Fermions at fillings 2/7, 3/7 and 3/4 of the lowest Landau level, with V₁ = 1, V₃ = 0.1 and V₇ = 0.2

Spin-polarized fermions on the infinite plane are confined to the lowest Landau level, with ν particles per flux quantum. A pair with relative angular momentum m costs Vₘ, with V₁ = 1, V₃ = 0.1 and V₇ = 0.2, and all others zero. We bound e, the least energy per particle, in this projected model.

Bounds are rounded outwards: lower ones down, and upper ones (the trial states' energies) up. Gaps and percentages come from the printed numbers.

The guiding centres Rⱼ have a structure factor s = ⟨|Σⱼ exp(ik·Rⱼ)|²⟩/N ≥ 0, averaged over angles and without the mean density's peak. Write x = k² and [f] = ∫s f exp(−x/2) dx. A particle has on average aₘ = 2ν − 2(−1)ᵐ + [Lₘ] ≥ 0 partners of relative angular momentum m, with Laguerre's Lₘ(x). The statistics make aₘ = 0 for even m. Pairs of holes can't be negative in number either, so aₘ ≥ 8 − 4/ν for odd m. With U = L₁ + 0.1L₃ + 0.2L₇ = 13/10 − (27/10)x + (9/4)x² − (71/60)x³ + (7/24)x⁴ − (7/200)x⁵ + (7/3600)x⁶ − (1/25200)x⁷, e = ½ΣVₘaₘ = 1.3ν + 1.3 + [U]/2. Since s ≥ 0, any W ≤ U has [W] ≤ [U]. A certificate is a W whose moment the constraints bound from below. Interval arithmetic proves each inequality for all x > 0.

Those are the pair constraints. For three-fermion operators O, ⟨O†O + OO†⟩ ≥ 0 gives matrix conditions on the same unknowns. T2 is for a pair with odd m and a hole with angular momentum j about it, up to some m + j. Its diagonal is aₘ/4 + [ψ] ≥ 1, where ψ = 2(i!/(i + l)!) xˡ Lᵢ⁽ˡ⁾(x)² exp(−x/2), i = min(m, j) and l = |m − j|. T1 is for three particles, up to some total angular momentum, and starts with 3a₁ + a₃ ≥ 16 − 16/(3ν).

ν = 2/7. No short certificate was found that gains much.

ν = 3/7. Take W = U.

So [W] = −1058/315 + 0.7a₁ + 0.2a₇ + 0.1(3a₁ + a₃ − 32/9), and e ≥ 13/7 − 529/315 = 8/45.

ν = 3/4. Use the same certificate.

So [W] = −13/12 + (a₁ − 8/3) + 0.1(a₃ − 8/3) + 0.2(a₇ − 8/3), and e ≥ 2.275 − 13/24 = 26/15.

Upper bounds come from Hartree–Fock states. Uniform occupation gives 2νΣVₘ, and each density wave adds its direct energy less its exchange. Laughlin's 1/p state has aₘ = 0 for m < p, so its energy is at most the largest that the constraints then allow. Each crystal starts as named and is iterated towards self-consistency, which changes its pattern where marked. Six crystals that converged poorly, and one with nearly the same aₘ as another, are left out.

State | ν = 2/7 | ν = 3/7 | ν = 3/4
uniform occupation | 0.743 | 1.115 | 1.950
stripes | 0.320 (period 3.7) | 0.696 (period 3.5) | 1.815 (period 3.7)
triangular Wigner crystal | 0.286 | 0.608 | 1.812 (of holes)
Laughlin fluid | 0.591 (1/3 with quasiholes) | – | –
triangular crystal of 2-particle bubbles | – | 0.881 | 1.800 (of holes, relaxed to a honeycomb)
domains of Laughlin's 1/3 and 2/3 | – | 1.031 | –

Optimized lower bounds follow, first from the pair constraints up to a given m, and last with one group of them left out.

Constraints | ν = 2/7 | ν = 3/7 | ν = 3/4 | Time
m ≤ 7 | 0 | 0.134 | 1.733 | 0.03 s
m ≤ 11 | 0 | 0.143 | 1.733 | 0.03 s
m ≤ 15 | 0 | 0.144 | 1.733 | 0.05 s
m ≤ 19 | 0 | 0.144 | 1.733 | 0.06 s
pairs and T1 to 15 | 0 | 0.194 | 1.733 | 0.1 s
pairs and T2 to 4 | 0 | 0.151 | 1.733 | 0.07 s
pairs and T2 to 10 | 0.026 | 0.295 | 1.733 | 0.3 s
pairs and T1 to 15 and T2 to 16 | 0.033 | 0.333 | 1.733 | 1.2 s
m ≤ 19 without aₘ ≥ 0 | −0.712 | −0.049 | 1.733 | –
m ≤ 19 without hole pairs | – | – | 1.441 | –

With gaps relative to the best trial energy:
At ν = 2/7, 0.033 ≤ e ≤ 0.286 (88%); T1 and T2 close 12% of the gap that pairs leave.
At ν = 3/7, 0.333 ≤ e ≤ 0.608 (45%); T1 and T2 close 41% of the gap that pairs leave.
At ν = 3/4, 26/15 ≤ e ≤ 1.800 (3.7%); T1 and T2 add nothing visible to the pair constraints.

The first amplitudes at the relaxations' optima are uncertified, and 0 means under 0.0005. They're left out for ν = 2/7.

m | 1 | 3 | 5 | 7
ν = 3/7: aₘ with pair constraints | 0 | 2.89 | 3.65 | 0
with T1 and T2 | 0.26 | 3.10 | 1.82 | 0.49
in the best trial state | 0.74 | 2.22 | 2.07 | 1.27
ν = 3/4: aₘ with pair constraints | 2.67 | 2.67 | 3.89 | 2.67
in the best trial state | 2.72 | 3.02 | 3.06 | 2.88